Local energies of the spin-(½, 1) Heisenberg dimerized J₁–J₂ chain with single-ion anisotropy

Each cell n ∈ ℤ has spins aₙ and bₙ of lengths ½ and 1 (ħ = 1), and

H = Σₙ [aₙ·bₙ − bₙ·aₙ₊₁ + 0.25 [aₙ·aₙ₊₁ + bₙ·bₙ₊₁ + (bᶻₙ)²]].

Bound the ground-state energy per cell, e, by Barta's inequality with Jastrow functions.

Bounds are rounded outwards (lower ones down, upper ones and ⟨H⟩ up), but values after ≈ are rounded to the nearest. Gaps come from the printed bounds.

Turning a₁, b₂, a₃, b₄, … by π about z leaves no positive off-diagonal element. The ground state is then nonnegative, so for any ψ > 0, e is an average of the local energy Hψ/ψ per cell over configurations, and at least its minimum. For spins of length s and z component m, put ψ = φ Π √binomial(2s, s + m). A step from m to m ± 1 then contributes s ∓ m in place of a square root. A pattern lists the sites in the order a₁, b₁, a₂, … and repeats. In patterns, +, 0 and − are m = 1, 0 and −1.

For φ = 1 the local energy is 0.5625 on ↑+, −1.1875 on ↑0, −1.4375 on ↑−, −0.5625 on ↑+↑0, −1.5625 on ↑0↑−, −1.8125 on ↑0↓+ and −2.6875 on ↑−↓+, and a search of all patterns finds nothing lower than −2.6875.

For φ = Πₙ u^((bᶻₙ)²), lowering aᶻₙ and raising bᶻₙ multiplies φ by u^(2bᶻₙ + 1); lowering bᶻₙ and raising aᶻₙ₊₁, by u^(−2bᶻₙ + 1); lowering aᶻₙ and raising aᶻₙ₊₁, by 1; lowering bᶻₙ and raising bᶻₙ₊₁, by u^(−2bᶻₙ + 2bᶻₙ₊₁ + 2) (with the values before the move).

pattern | local energy | at u = 7/5
↑+ | 0.5625 | 0.5625
↑0 | 0.0625 − u − 0.25u² | −1.8275
↑− | 0.5625 − 2u⁻¹ | −0.8661
↑+↑0 | −0.0625 − 0.5u | −0.7625
↑0↓+ | −0.8125 − 0.5(u⁻¹ + u) | −1.8696
↑0↓0 | −0.1875 − u − 0.25u² | −2.0775
↑−↓+ | −1.1875 − 0.5u⁻² − u⁻¹ | −2.1569

Each piece of the local energy depends on at most three consecutive spins, so a configuration is a path through overlapping words, and the lowest is a cycle. The table shows a few, including the lowest from a search of them all, the pattern ↑−↓+, so e ≥ −1691/784 ≈ −2.1569.

For φ = Πₙ u^(2 aᶻₙbᶻₙ) v^((bᶻₙ)²) w^(2 bᶻₙaᶻₙ₊₁), lowering aᶻₙ and raising bᶻₙ multiplies φ by u^(−2bᶻₙ − 1) v^(2bᶻₙ + 1) w^(−2bᶻₙ₋₁ + 2aᶻₙ₊₁); lowering bᶻₙ and raising aᶻₙ₊₁, by u^(−2aᶻₙ + 2bᶻₙ₊₁) v^(−2bᶻₙ + 1) w^(2bᶻₙ − 1); lowering aᶻₙ and raising aᶻₙ₊₁, by u^(−2bᶻₙ + 2bᶻₙ₊₁) w^(−2bᶻₙ₋₁ + 2bᶻₙ); lowering bᶻₙ and raising bᶻₙ₊₁, by u^(−2aᶻₙ + 2aᶻₙ₊₁) v^(−2bᶻₙ + 2bᶻₙ₊₁ + 2) w^(−2aᶻₙ₊₁ + 2aᶻₙ₊₂).

pattern | local energy | at u = 7/8, v = 7/6, w = 6/5
↑+ | 0.5625 | 0.5625
↑0 | 0.0625 − 0.5(u⁻¹vw + uvw⁻¹) − 0.25v² | −1.5031
↑− | 0.5625 − uv⁻¹w³ − u³v⁻¹w | −1.4226
↑+↑0 | −0.0625 − 0.5u⁻¹vw⁻¹ | −0.6181
↑+↓− | 0.9375 − 0.125u⁻⁴w⁴ − u⁻³v⁻¹w − 0.5u⁻²v⁻²w² | −1.7310
↑0↓0 | −0.1875 − 0.125(u⁻²v²w² + u²v²w⁻²) − u⁻¹vw⁻¹ | −1.7091
↑−↓+ | −1.0625 − uv⁻¹w⁻³ − 0.5u²v⁻²w⁻² − 0.125u⁴w⁻⁴ | −1.7272
↑0↓+↓0 | 0.0625 − (1/24)(u⁻²v²w² + u²v²w⁻²) − (1/3)u⁻¹vw⁻¹ − (1/6)(u⁻¹vw + uvw⁻¹) − 0.125(w² + u²) − (2/3)uv⁻¹w | −1.7288
↑0↓+↓0↑− | 0.125 − 0.25(u⁻¹vw + uvw⁻¹) − 0.125(w² + u²) − uv⁻¹w − 0.0625u²w² | −1.7323

With words of five spins, the search finds no cycle below the pattern ↑0↓+↓0↑−, so e ≥ −1.7323.

For φ = Πₙ u^(2 aᶻₙbᶻₙ) v^(2 aᶻₙaᶻₙ₊₁) w^((bᶻₙ)²) t^(bᶻₙbᶻₙ₊₁), lowering aᶻₙ and raising bᶻₙ multiplies φ by u^(−2bᶻₙ − 1) v^(−2aᶻₙ₋₁ − 2aᶻₙ₊₁) w^(2bᶻₙ + 1) t^(bᶻₙ₋₁ + bᶻₙ₊₁); lowering bᶻₙ and raising aᶻₙ₊₁, by u^(−2aᶻₙ + 2bᶻₙ₊₁) v^(2aᶻₙ + 2aᶻₙ₊₂) w^(−2bᶻₙ + 1) t^(−bᶻₙ₋₁ − bᶻₙ₊₁); lowering aᶻₙ and raising aᶻₙ₊₁, by u^(−2bᶻₙ + 2bᶻₙ₊₁) v^(−2aᶻₙ₋₁ + 2aᶻₙ₊₂); lowering bᶻₙ and raising bᶻₙ₊₁, by u^(−2aᶻₙ + 2aᶻₙ₊₁) w^(−2bᶻₙ + 2bᶻₙ₊₁ + 2) t^(−bᶻₙ₋₁ + bᶻₙ − bᶻₙ₊₁ + bᶻₙ₊₂ − 1).

pattern | local energy | at u = 8/11, v = 13/14, w = 24/25, t = 4/5
↑+ | 0.5625 | 0.5625
↑0 | 0.0625 − 0.5(u⁻¹v⁻²w + uv⁻²w) − 0.25w²t⁻¹ | −1.3958
↑− | 0.5625 − uv⁻²w⁻¹t⁻² − u³v⁻²w⁻¹t⁻² | −1.5364
↑+↑0 | 0.1875 − 0.5u⁻¹v⁻²wt² − 0.25t | −0.5024
↑0↑− | 0.1875 − 0.25(u⁻¹v⁻²wt⁻² + t + u³v⁻²wt⁻²) − uv⁻²w⁻¹ | −1.6564
↑0↓0 | −0.0625 − 0.125(u⁻²w²t⁻¹ + v² + u²w²t⁻¹) − u⁻¹v²w | −1.6569
↑−↓+ | −1.0625 − uv²w⁻¹t² − 0.5u²w⁻²t³ − 0.125u⁴v² | −1.65763
↑0↑−↑− | 7/48 − (1/6)(u⁻¹v⁻²wt⁻² + u³v⁻²wt⁻²) − uv⁻²w⁻¹t⁻¹ − (1/3)u³v⁻²w⁻¹t⁻¹ | −1.6563

With words of seven spins, the search finds no cycle below the pattern ↑−↓+, so e ≥ −1.6577.

A matrix-product state of bond dimension 32 gives e ≤ −1.496. Each row below optimizes one factor for every product of z components of its type and of even degree. Distances count places in the order above. The factors printed above were simplified, so a row of the same type can do better. A gap is the distance to −1.496 as a fraction of that bound's depth below the infinite-temperature energy of 1/6.

products | factors | e ≥ | gap | some lowest patterns | ⟨H⟩ in ψ | time
one site | 1 | −2.131 | 38% | ↑0↓0, ↑−↓+ | −1.054 | 0.01 s
pairs, distance ≤ 1 | 3 | −1.728 | 14% | ↑+↓−, ↑0↓0, ↑−↓+ | −1.235 | 0.02 s
pairs, distance ≤ 2 | 5 | −1.657 | 9.7% | ↑0↑−, ↑0↓0, ↑−↓+ | −1.417 | 0.03 s
pairs, distance ≤ 3 | 7 | −1.595 | 6.0% | ↑0↓0, ↑−↓+, ↑+↑+↓−↓− | −1.433 | 0.1 s
pairs, distance ≤ 4 | 9 | −1.590 | 5.7% | ↑0↓0, ↑−↓+, ↑+↑+↓−↓− | −1.440 | 0.7 s
degree ≤ 4, distance ≤ 2 | 9 | −1.648 | 9.1% | ↑+↓−, ↑0↓0, ↑−↓+ | −1.411 | 0.07 s
degree ≤ 4, distance ≤ 3 | 19 | −1.568 | 4.3% | ↑0↓0, ↑−↓+, ↑0↑0↓0↓0 | −1.443 | 0.4 s

So local energies and that state give −1.568 ≤ e ≤ −1.496. The lower bound comes from the optimized factors of the row “degree ≤ 4, distance ≤ 3”, by a separate certificate that is not printed. For comparison, locally translation-invariant density matrices on seven spins give e ≥ −1.538 (0.5 s), a gap of 0.042, which is 1.7 times narrower than the 0.072 of local energies. Altogether, with those density matrices, −1.538 ≤ e ≤ −1.496.